Rydberg blockade on an 18-site patch of the honeycomb lattice, at detuning Δ = 0

18 atoms sit on a triangular grid of spacing 1 (dots are empty):
   1   2   .   .   .
 3   .   4   .   .
   5   6   .   7   8
 .   .   9  10   .
  11  12   .  13  14
15   .  16   .   .
  17  18   .   .   .
A radius of 1.3 blockades 19 pairs: 1–2, 1–3, 2–4, 3–5, 4–6, 5–6, 6–9, 7–8, 7–10, 9–10, 9–12, 10–13, 11–12, 11–15, 12–16, 13–14, 15–17, 16–18, 17–18. No such pair may be doubly excited. In units of half the Rabi frequency, H = −Σ σˣᵢ − Δk on the allowed configurations, where k counts excited atoms and Δ = 0. Bound the lowest energy E₀.

Bounds, including those on Hψ/ψ, ⟨k⟩ and the cliques' levels, are rounded outwards (lower ones down, upper ones up). Widths come from the printed bounds.

Keeping the blockade only inside the cliques {1,2}, {3,5}, {4,6}, {7,8}, {9,10}, {11,12}, {13,14}, {15,17}, {16,18} enlarges the space, which can only lower the energy. Each clique is then a superatom whose drive grows as √size, with lowest level −√2 > −1.415, so E₀ ≥ −9×1.415 = −12.735.

Off-diagonal elements are ≤ 0, so E₀ ≥ min Hψ/ψ for any ψ > 0 (Barta). The N(k) configurations with k excitations leave at most F(k) atoms free to be excited. Take ψ = 0.71ᵏ. Then Hψ/ψ (last column) is lowest for an excited set that leaves the most free:
k | N | such a set | its free atoms | F | −k/0.71 − 0.71F ≥
0 | 1 | {} | {1…18} | 18 | −12.78
1 | 18 | {8} | {1…6,9…18} | 16 | −12.77
2 | 134 | {8,14} | {1…6,9,10,11,12,15,16,17,18} | 14 | −12.76
3 | 536 | {1,4,5} | {7…18} | 12 | −12.75
4 | 1251 | {1,4,5,8} | {9…18} | 10 | −12.74
5 | 1729 | {1,4,5,8,14} | {9,10,11,12,15,16,17,18} | 8 | −12.73
6 | 1370 | {1,4,5,8,10,14} | {11,12,15,16,17,18} | 6 | −12.72
7 | 574 | {1,4,5,8,11,16,17} | {9,10,13,14} | 4 | −12.7
8 | 112 | {1,4,5,7,9,11,16,17} | {13,14} | 2 | −12.69
9 | 8 | {1,4,5,7,9,11,13,16,17} | {} | 0 | −12.68
So this ψ gives E₀ ≥ −12.78. From above, ψ = 0.65ᵏ weights the rows by N×0.4225ᵏ ≈ 1, 7.61, 23.9, 40.4, 39.9, 23.3, 7.79, 1.38, 0.114, 0.00343. The unrounded weights give ⟨k⟩ ≥ 3.507, so E₀ ≤ −(2/0.65)⟨k⟩ ≤ −10.79.

Now let ψ be any function of k. Barta gives E₀ ≥ −12.73 if every ratio r(k) = ψ(k+1)/ψ(k) has F(k)r(k) ≤ 12.73 − k/r(k−1). Rounding each down:
  r(0) = 12.73/18 → 0.707
  r(1) = (12.73 − 1/0.707)/16 → 0.707
  r(2) = (12.73 − 2/0.707)/14 → 0.707
  r(3) = (12.73 − 3/0.707)/12 → 0.707
  r(4) = (12.73 − 4/0.707)/10 → 0.707
  r(5) = (12.73 − 5/0.707)/8 → 0.707
  r(6) = (12.73 − 6/0.707)/6 → 0.707
  r(7) = (12.73 − 7/0.707)/4 → 0.707
  r(8) = (12.73 − 8/0.707)/2 → 0.707
and finally 12.73 − 9/0.707 ≈ 0.00016 ≥ 0. This is a tridiagonal eigenproblem with squared off-diagonals (k+1)F(k) = 18, 32, 42, 48, 50, 48, 42, 32, 18. Rayleigh's upper bound replaces F(k) by its mean (k+1)N(k+1)/N(k), giving 18, 2²×134/18 ≈ 29.8, 3²×536/134 ≈ 36.0, 4²×1251/536 ≈ 37.3, 5²×1729/1251 ≈ 34.6, 6²×1370/1729 ≈ 28.5, 7²×574/1370 ≈ 20.5, 8²×112/574 ≈ 12.5, 9²×8/112 ≈ 5.79.

Barta's and Rayleigh's bounds, each optimized separately, with parameters counted after symmetry and widths relative to the 10.9322 that driving provably gains:
  ψ(k), from the two tridiagonal eigenvalues (9 parameters): [−12.7280, −10.8004], 18%
  a factor per excited atom (8 parameters): [−12.7280, −10.8765], 17%
  × a function of k (16 parameters, 0.1 s): [−12.3496, −10.8817], 13%
  × a factor per free atom (23 parameters, 0.3 s): [−11.1264, −10.9276], 1.8%
  × pair factors at distance 2 in the blockade graph (29 parameters, 0.5 s): [−11.0821, −10.9281], 1.4%
  eigenvector (all 5733 configurations): [−10.9323, −10.9322]

Eigenvectors also give E₀ ≥ −10.0602 at Δ = −0.25 and −11.9115 at 0.25. By concavity in Δ, the ground state's ⟨k⟩ lies between 4(10.9322 − 10.0602) = 3.488 and 4(11.9115 − 10.9322) = 3.9172.